Raising a lower bound with batches of operators: 9 electrons in 6 orbitals of OF at 2.30 Å

OF, with its nuclei 2.30 Å apart along z. We keep 9 electrons in 6 localized ROHF/cc-pVTZ orbitals of the doublet, and freeze the other 8. Filled in the mean field: 1 = σ(O–F), 2 = s(O), 3 = px(F), 4 = px(O). Half filled: 5 = py(O). Empty: 6 = σ*(O–F).

Let a_p and b_p remove an up and a down electron from orbital p, and E_pq = a_p†a_q + b_p†b_q. Then H = Σ h_pq E_pq + ½ Σ (pq|rs) (E_pq E_rs − δ_qr E_ps) is defined by these rounded integrals, with h_pq = h_qp and (pq|rs) = (qp|rs) = (rs|pq). Any others are set to zero. That can drop small repulsion integrals, apart from their mean field, which we add to h. With that and the rounding, this H is only a model of the active space. Energies are in millihartree.
h11 = −4194, h22 = −5543, h33 = −3794, h44 = −4919, h55 = −4976, h66 = −4545, h12 = −100, h16 = −472, h26 = −118, h34 = 7
(11|11) = 553, (11|22) = 421, (11|33) = 577, (11|44) = 407, (11|55) = 411, (11|66) = 526, (22|22) = 815, (22|33) = 222, (22|44) = 791, (22|55) = 804, (22|66) = 582, (33|33) = 910, (33|44) = 222, (33|55) = 223, (33|66) = 467, (44|44) = 828, (44|55) = 758, (44|66) = 555, (55|55) = 860, (55|66) = 563, (66|66) = 582
(12|12) = 52, (13|13) = 26, (14|14) = 14, (15|15) = 14, (16|16) = 264, (24|24) = 161, (25|25) = 164, (26|26) = 100, (36|36) = 18, (45|45) = 42, (46|46) = 27, (56|56) = 27
(11|12) = 19, (11|16) = −92, (11|26) = 33, (22|12) = −9, (22|16) = 249, (22|26) = −13, (22|34) = −3, (33|12) = 12, (33|16) = −275, (33|26) = 32, (33|34) = −2, (44|12) = 2, (44|16) = 230, (44|26) = 3, (44|34) = −4, (55|12) = 2, (55|16) = 235, (55|26) = 3, (55|34) = −3, (66|12) = 11, (66|16) = 40, (66|26) = 20, (66|34) = −2
(12|26) = 71, (13|24) = 2, (13|36) = −22, (14|24) = 3, (14|46) = 19, (15|25) = 3, (15|56) = 19, (16|26) = −9, (24|46) = 6, (25|56) = 6

E₀ is the lowest energy of this finite-basis H for 9 electrons with total spin 1/2. ⟨H⟩ is linear in the moments γ_pq = ⟨E_pq⟩ and Γ(pq|rs) = ⟨E_pq E_rs⟩ − δ_qr γ_ps, the spin-free one- and two-electron reduced density matrices (RDMs). As H is real, we can take the state to be real, with γ_pq = γ_qp and Γ(pq|rs) = Γ(rs|pq) = Γ(qp|sr). Minimizing ⟨H⟩ over all values of the moments that meet a chosen set of necessary conditions is a semidefinite program, and gives a lower bound (the variational 2-RDM method, or bootstrap).

Our operators are the excitations E_pq, the triplet excitations M_pq = √6 b_p†a_q, the singlet pairs S_pq = b_q a_p + b_p a_q, the triplet pairs T_pq = √6 a_q a_p, the hole pairs S† and T†, and c_p = √2 a_p and c†. The square roots only clear fractions. Averaging a state over all directions of its spin leaves γ and Γ unchanged, so we always do so, for trial states too. Then γ and Γ determine the averages of our operators' products.

The N-representability conditions that we impose are:
- Sum rules, two for the number of electrons and one for the total spin: Σ γ_pp = 9, Σ_r Γ(pq|rr) = 8γ_pq and Σ Γ(pq|qp) = −24.
- Box bounds: 0 ≤ γ_pp ≤ 2, 0 ≤ Γ(pp|qq) ≤ 4, and any other γ is within ±1 and Γ within ±2.
- ⟨A†A⟩ ≥ 0 for each single operator A above.
- The square O†O has ⟨O†O⟩ ≥ 0 for every real combination O of the operators in a chosen basis, so that their moment matrix ⟨A†B⟩ is positive semidefinite. It has a block for each type of operator, and the constant 1 counts as type E. Complete blocks give the P (S, T), Q (S†, T†) and G (E, M) conditions.

This H is small enough to diagonalize, so we do that first. To make a trial state, we take the main kets of the exact lowest state, and optimize and round their amplitudes. This trial state, which we don't normalize, gives an upper bound. In its kets, pq creates the singlet pair a_p†b_q† + a_q†b_p†, pp creates a_p†b_p†, and a lone p creates a_p†.
ψ = 20|11 22 33 44 5⟩ − 13|22 33 44 66 5⟩ − 7|15 22 33 44 6⟩ − |12 33 44 66 5⟩
Its energy is U ≈ −24729.466. The orbitals hold 1.35, 2.00, 2.00, 2.00, 1.00 and 0.66 electrons, each rounded separately. By the gap we mean U minus the lower bound, and by a gain or loss a rise or fall of the lower bound. We also solve with complete blocks beforehand, and use that bound and E₀ to judge our progress and decide when to stop.

We start with these operators in the basis:
Complete blocks: S, S†, T, T†
The bound is then −24904.5.

For a large molecule, one solve for each operator is too slow, so here we add batches of up to 5. A candidate is an operator or small group that would give its block a negative eigenvalue at the minimizer, and its square is that of the lowest eigenvector. In each round we shortlist up to 80 candidates, by cheap estimates that use ψ. Choices are made before rounding, and ties or very near ties are broken arbitrarily. Gains, losses and computed bounds follow from the rounded gaps, so a very small gain or loss shows as zero. Moments, matrix entries, weights and other diagnostics are each rounded from unrounded values, so they can disagree in the last digits, or show as zero when small. Numbers are computed in floating point unless they are called proved. Proved bounds are rounded outwards, and the windows between them come from the printed numbers. By the minimizer we mean the optimal moments, taken near their analytic centre if they aren't unique.

If a square averages to −v at the minimizer, forcing it up to zero should raise the bound by about kv²/2, where k is its stiffness. A new operator often gains more than that, since it allows other squares too. One extra solve gives the stiffness of every square: 1/k = gᵀ(∇²Φ)⁻¹g, where g is the gradient of that average with respect to the independent moments, and Φ = −μ Σ log det is the interior-point solver's barrier, summed over the blocks and scalar inequalities, at the central path's point with μ = gap/200.

Candidates can overlap, if they push the minimizer the same way. With C_ij = g_iᵀ(∇²Φ)⁻¹g_j, the overlap of two is C_ij/√(C_ii C_jj), and a batch's joint estimate is the maximum of w·v − wᵀCw/2 over weights w ≥ 0. We fill batches in several ways: by violation per operator, by estimate per operator, by whatever adds most to the joint estimate per operator, and by estimate within each of the two most promising blocks, if that gives a full batch that is new. To offset the factors √6, we divide the violations in blocks M, T and T† by 3 before comparing them. We then solve again for each batch and keep the best. The gains of single candidates and pairs are shown only for comparison, and the pairs are mostly those with the lowest and highest overlaps.

Round 1. The gap is 175.0.
The candidates in any of the batches:
add | lowest eigenvector of the enlarged matrix | eigenvalue −v | eigenvector's square in ψ | k | kv²/2 | gain
E11, E44, E55, E66 | 0.7 E55 − 0.4 E66 − 0.4 E11 + 0.4 E44 | −0.53 | 0.42 | 76 | 11 | 9.9
M15, M25 | M25 + 0.2 M15 | −0.0018 | 0.0051 | 2100 | <0.1 | 0.0
M33, M44, M55 | 0.7 M33 + 0.6 M44 + 0.3 M55 | −0.37 | 0.32 | 11 | 0.8 | 0.4
Some pairs of them:
one | other | overlap | gain from both
E11, E44, E55, E66 | M15, M25 | 0.04 | 9.9
E11, E44, E55, E66 | M33, M44, M55 | 0.11 | 9.9
M15, M25 | M33, M44, M55 | 0.00 | 0.5
The batches:
filled by | candidates | sum of estimates | joint estimate | gain
most violated | E11, E44, E55, E66 | 11 | 11 | 9.9
highest estimates | E11, E44, E55, E66 | 11 | 11 | 9.9
best joint estimate | E11, E44, E55, E66 | 11 | 11 | 9.9
block M only | M33, M44, M55; M15, M25 | 0.8 | 0.7 | 0.5
We keep E11, E44, E55 and E66.

The dual solution is a certificate: it writes ⟨H⟩ as the bound plus nonnegative terms, such as weighted squares. A term's slack is its value in ψ, so the slacks add up to the gap and show where the bound, or ψ, falls short. In a tight certificate, an operator's square can therefore have a large weight only if the operator nearly annihilates ψ. A certificate's split into squares isn't unique, so squares that we quote in different places can come from different splits.

Round 2. The gap is 165.1.
Terms with most slack, taking at most one from each block: the square of T15† − 0.9 T56† − 0.17 T25† with weight 46 has 144.
The candidates in any of the batches:
add | eigenvector | −v | in ψ | k | kv²/2 | gain
1 | 0.6 E55 + 0.4 E44 − 0.2 E11 − 0.6 + … | −0.078 | 0.082 | 830 | 2.5 | 8.5
E16 | 0.6 E55 − 0.6 E11 + 0.4 E16 + 0.2 E44 + … | −0.10 | 0.20 | 230 | 1.2 | 1.5
E16, E33, E61 | 0.5 E55 − 0.5 E33 + 0.4 E16 + 0.4 E61 + … | −0.69 | 0.11 | 1300 | 309 | 150.0
E22 | 0.7 E55 − 0.5 E22 + 0.4 E44 − 0.2 E11 + … | −0.12 | 0.060 | 620 | 4.5 | 7.3
E26 | 0.7 E26 − 0.5 E55 + 0.4 E11 − 0.3 E44 + … | −0.031 | 0.13 | 680 | 0.3 | 1.4
E33 | 0.7 E55 − 0.5 E33 + 0.4 E44 − 0.2 E11 + … | −0.41 | 0.003 | 150 | 13 | 8.6
Some pairs of them:
one | other | overlap | gain from both
1 | E16 | 0.70 | 46.8
1 | E22 | 0.94 | 8.6
E16 | E26 | 0.81 | 2.0
E16 | E33 | −0.06 | 51.3
The batches:
filled by | candidates | sum of estimates | joint estimate | gain
most violated | E33; E22; E16; 1; E26 | 21.5 | 14 | 52.3
highest estimates | E16, E33, E61; E22; 1 | 316.0 | 319 | 151.8
best joint estimate | E16, E33, E61; E22; 1 | 316.0 | 319 | 151.8
We keep the constant, E16, E22, E33 and E61.

Round 3. The gap is 13.31.
The candidates in any of the batches:
add | eigenvector | −v | in ψ | k | kv²/2 | gain
E21 | 0.7 E21 − 0.4 E16 − 0.3 E55 − 0.2 E61 + … | −0.030 | 0.0026 | 4700 | 2.1 | 2.77
E26 | 0.7 E26 − 0.5 E55 + 0.3 E66 + 0.2 E11 + … | −0.070 | 0.010 | 310 | 0.76 | 2.59
E34 | 0.6 E34 + 0.4 E16 + 0.3 E44 + 0.3 E55 + … | −0.027 | 0.0031 | 190 | 0.07 | 0.55
E51, E56 | 0.9 E56 + 0.3 E51 | −0.10 | 0.089 | 49 | 0.25 | 0.68
E62 | 0.5 E55 − 0.5 E33 + 0.4 E16 − 0.07 E62 + … | −0.0063 | 0.012 | 6000 | 0.12 | 1.40
M11, M55 | 0.9 M11 + 0.3 M55 | −0.41 | 0.45 | 17 | 1.4 | 1.33
Some pairs of them:
one | other | overlap | gain from both
E21 | E26 | 0.69 | 2.79
E21 | E62 | 0.56 | 2.97
E26 | E62 | 0.88 | 2.98
E34 | M11, M55 | −0.22 | 1.58
The batches:
filled by | candidates | sum of estimates | joint estimate | gain
most violated | E26; M11, M55; E51, E56 | 2.41 | 2.0 | 4.04
highest estimates | E21; E26; M11, M55; E62 | 4.38 | 2.8 | 4.28
best joint estimate | E21; M11, M55; E34; E26 | 4.33 | 3.1 | 4.34
block E only | E21; E26; E51, E56; E62 | 3.23 | 2.2 | 3.51
We keep E21, E26, E34, M11 and M55. Since E21 puts an electron into the nearly full s(O), it nearly annihilates ψ, and its square averages to only 0.0060 there. The new certificate has E21 in the square of E33 + 0.69 E11 + 0.5 E21 − 4.17 + …, with weight 283.

Round 4. The gap is 8.97.
Terms with most slack: the square of S56† − 0.87 S25† + 0.81 S15† with weight 20 has 2.8; the square of M11 + 0.23 M55 with weight 5.3 has 2.1; the square of E33 + 0.7 E11 − 0.6 E16 − 4.29 + … with weight 294 has 1.0.
The candidates in any of the batches:
add | eigenvector | −v | in ψ | k | kv²/2 | gain
E12 | 0.5 E21 + 0.4 E33 − 0.4 E16 − 0.05 E12 + … | −0.00053 | 0.0025 | 290000 | 0.04 | 0.17
E43 | 0.5 E16 − 0.5 E21 − 0.4 E33 − 0.018 E43 + … | −0.000044 | 0.0015 | 38000 | <0.01 | 0.01
E51, E56 | E56 + 0.3 E51 | −0.080 | 0.11 | 42 | 0.13 | 0.28
E62 | 0.5 E16 − 0.5 E33 − 0.4 E26 − 0.03 E62 + … | −0.0011 | 0.0010 | 9000 | 0.01 | 0.22
M16 | M11 + 0.2 M55 + 0.1 M16 | −0.030 | 0.34 | 90 | 0.04 | 0.14
M26 | 0.8 M11 − 0.6 M26 + 0.2 M55 | −0.014 | 0.22 | 310 | 0.03 | 0.14
M34 | 0.8 M11 + 0.6 M34 + 0.2 M55 | −0.034 | 0.25 | 32 | 0.02 | 0.04
M44 | 0.9 M11 + 0.4 M44 + 0.2 M55 | −0.10 | 0.32 | 27 | 0.14 | 0.34
M61 | M11 + 0.2 M55 + 0.2 M61 | −0.090 | 0.32 | 69 | 0.28 | 0.50
Some pairs of them:
one | other | overlap | gain from both
E43 | M26 | −0.07 | 0.15
M16 | M26 | 0.93 | 0.15
M16 | M44 | 0.43 | 0.44
M16 | M61 | 0.78 | 0.64
The batches:
filled by | candidates | sum of estimates | joint estimate | gain
most violated | E51, E56; M44; M61; M34 | 0.57 | 0.41 | 0.88
highest estimates | M61; M44; E51, E56; E12 | 0.59 | 0.44 | 0.99
best joint estimate | M61; E51, E56; E12; E62 | 0.46 | 0.44 | 0.93
block M only | M61; M44; M16; M26; M34 | 0.51 | 0.29 | 0.90
block E only | E51, E56; E12; E62; E43 | 0.18 | 0.17 | 0.52
We keep E12, E51, E56, M44 and M61. The new certificate has E51 in the square of E56 + 0.42 E51, with weight 3.6.

With 19 operators added, the bound is −24737.45 and the gap is 7.98. We stop here, because little is left to gain in this way.

To judge what completing one block would gain, we can add up kv²/2 over the negative eigenvectors that it would have at the last minimizer:
block | lowest eigenvalue | Σ kv²/2 | gain
E | −0.030 | 0.06 | 0.24
M | −0.091 | 0.20 | 0.59
Completing every block, which gives all of P, Q and G, would leave a gap of 7.14. Adding the T1 and T2 conditions as well, ⟨O†O + OO†⟩ ≥ 0 for every cubic O, would leave 2.577.

The sum-of-squares certificate for the conditions that we chose, rounded to rational numbers and verified in exact arithmetic, proves E₀ ≥ −24737.45. These are some of its main squares:
weight | operator | slack
287 | E33 + 0.72 E11 − 0.61 E16 − 3.68 + … | 1.0
209 | S26† + 0.41 S12† + 0.24 S11† − 0.17 S16† + … | 0.1
181 | S22† + 0.23 S55† + 0.22 S44† + 0.19 S16† + … | 0.8
106 | S16† + 0.74 S12† − 0.45 S11† − 0.17 S66† + … | 0.1
25 | S11† + 0.69 S66† − 0.64 S12† + … | 0.005
20 | S56† + 0.88 S15† | 2.4
Since S26† puts an electron into the nearly full s(O), it nearly annihilates ψ, and its square averages to about 0 there.
To see why S16† and S11† go together, note that S16†|15 22 33 44 6⟩ = 0.5 S11†|22 33 44 66 5⟩. These kets have amplitudes −7 and −13 in ψ, so they cancel in S16† − 0.27 S11†. Its square averages to less than 0.00001 in ψ, against 0.073 for S16† alone.
Note that S11†|22 33 44 66 5⟩ = S66†|11 22 33 44 5⟩. These kets have amplitudes −13 and 20 in ψ, so they cancel in S11† + 0.65 S66†. Its square averages to 0 in ψ, against 1.0 for S11† alone.

With the trial state, we have proved −24737.45 ≤ E₀ ≤ −24729.46, a window of 7.99. Our earlier diagonalization gave E₀ ≈ −24731.66, so the lower bound is off by 5.79 and the upper by 2.20.